Closed-walk bounds for the Γ-matrix Kitaev model on the bond-decorated CdSO₄ net, K = (1, 1)

Spins 3/2, each with five anticommuting Hermitian matrices Γ that square to 1, sit on the infinite CdSO₄ net with an extra site on every bond. Its 3D cell has six sites (A1, A2, B1, B2, C1, C2), and B1(−1,0,0) is B1 shifted by (−1,0,0) cells. Each cell's eight bonds form two symmetry classes:
class 1, K₁ = 1: A1–B1, A1–B1(−1,0,0), A2–B2, A2–B2(0,1,0) (making chains)
class 2, K₂ = 1: A1–C1, A1–C2, A2–C1, A2–C2(0,0,−1) (making chains)
A site uses a different Γ for each of its bonds in H = Σ K ΓᵢΓⱼ. Bound the ground-state energy per site, e, without assuming a flux sector.

Bounds are rounded outwards (lower ones down, upper ones up), and any percentage after “over” down. Gaps come from the printed bounds.

Kitaev's mapping turns H into free Majorana fermions with conserved bond signs uᵢⱼ = −uⱼᵢ = ±1. For the best signs, e = −⟨|ε|⟩/2, averaged over the eigenvalues ε of Mᵢⱼ = iKuᵢⱼ. Row sums show |ε| ≤ 4. The moments μₙ = ⟨εⁿ⟩ count closed walks, and odd loops cancel against their reverses. Let w₁, w₂, w₃, w₄ be the mean product of iu around these loops, from −1 (π flux) to 1:
w₁: A1–C1–A2–B2(0,1,0)–A2(0,1,0)–C1(0,1,0)–A1(0,1,0)–C2(0,1,0)–A2(0,1,1)–B2(0,1,1)–A2(0,0,1)–C2, two dodecagons a cell
w₂: A1–B1–A1(1,0,0)–C1(1,0,0)–A2(1,0,0)–B2(1,1,0)–A2(1,1,0)–C1(1,1,0)–A1(1,1,0)–B1(0,1,0)–A1(0,1,0)–C2(0,1,0)–A2(0,1,1)–B2(0,1,1)–A2(0,0,1)–C2, four 16-site loops a cell
w₃: A1–B1–A1(1,0,0)–C1(1,0,0)–A2(1,0,0)–B2(1,1,0)–A2(1,1,0)–C1(1,1,0)–A1(1,1,0)–B1(0,1,0)–A1(0,1,0)–C1(0,1,0)–A2(0,1,0)–B2(0,1,0)–A2–C1, two 16-site loops a cell
w₄: A1–B1–A1(1,0,0)–B1(1,0,0)–A1(2,0,0)–C2(2,0,0)–A2(2,0,1)–C1(2,0,1)–A1(2,0,1)–B1(1,0,1)–A1(1,0,1)–B1(0,0,1)–A1(0,0,1)–C1(0,0,1)–A2(0,0,1)–C2, two 16-site loops a cell
With ΣK² = 4 at A1, 2 at B1 and 2 at C1,
  μ₂ = 8/3
  μ₄ = 40/3
  μ₆ = 224/3
  μ₈ = 1336/3
  μ₁₀ = 8288/3
  μ₁₂ = 52816/3 + 8w₁
  μ₁₄ = 343232/3 + 224w₁
  μ₁₆ = 2264152/3 + 3776w₁ + (64/3)w₂ + (32/3)w₃ + (32/3)w₄

Per cell, M maps the amplitudes of four B and C sites onto only two A sites, so 1/3 of the modes are zero in every sector. Leaving those out makes μ₀ = 2/3. Cauchy–Schwarz gives e ≥ −√(μ₀μ₂)/2 ≥ −0.6667. An even polynomial that touches t = |ε| from above at 3/2 and 5/2 uses more:
  17775 + 15244t² − 1328t⁴ + 64t⁶ − 30720t = (2t − 3)²(2t − 5)²(79 + 32t + 4t²) ≥ 0.
Averaging gives 30720⟨|ε|⟩ ≤ 118718/3 for any flux. So e ≥ −59359/92160 > −0.6441.

For a trial sector, take u = 1 along each bond as listed, but −1 on A1–B1(−1,0,0) and A2(0,0,1)–B2(0,1,1), repeated by (1,0,0), (0,1,0) and (0,0,2). Then w₁ = −1, w₂ = −1, w₃ = 1 and w₄ = 1, and this sector has μ₄ = 40/3 and μ₆ = 224/3. Hölder's inequality gives e ≤ −√(μ₂³/μ₄)/2 ≤ −0.5962, and polynomials under |ε| of degree 8, 12, 16, 20 and 32 give −0.6325, −0.6400, −0.6415, −0.6417 and −0.6418. An uncertified band sum is −0.6419.

Any even polynomial above |ε| on [0, 4] bounds e from below once every loop is given its worst flux. A linear program picks one of each degree, and Sturm's theorem checks it. The last two columns describe the uncertified optimum, and unlike the others use that two loops' signs can fix a third's.
degree | loop types | e ≥ | relative gap to −0.6418 | touches at t | w₁, w₂, w₃, w₄
2 | 0 | −0.6667 | 3.9% | 2.0 | –
4 | 0 | −0.6571 | 2.4% | 1.9, 4.0 | –
6 | 0 | −0.6440 | 0.34% | 1.4, 2.4 | –
8 | 0 | −0.6434 | 0.25% | 1.4, 2.4, 4.0 | –
10 | 0 | −0.6421 | 0.047% | 1.2, 2.0, 2.6 | –
12 | 1 | −0.6421 | 0.047% | 1.1, 2.0, 2.6, 4.0 | −1
14 | 1 | −0.6419 | 0.016% | 1.1, 1.7, 2.2, 2.6 | −1
16 | 4 | −0.6419 | 0.016% | 1.1, 1.7, 2.2, 2.6 | −1, −1, 1, 1
18 | 4 | −0.6419 | 0.016% | 1.1, 1.5, 2.0, 2.4, 2.6 | −1, −1, 1, 1
20 | 11 | −0.6419 | 0.016% | 1.0, 1.5, 2.0, 2.3, 2.4, 2.6 | −1, −1, 1, 1

The best lower bound is the table's entry for degree 14, from a separate polynomial that isn't printed. So −0.6419 ≤ e ≤ −0.6418. At degree 20, and using that two loops' signs can fix a third's, w₁ ≥ 0.55 would force e ≥ −0.6417, so over 22% of those dodecagons have π flux. Only w₁, w₂ and w₃ were tested in this way.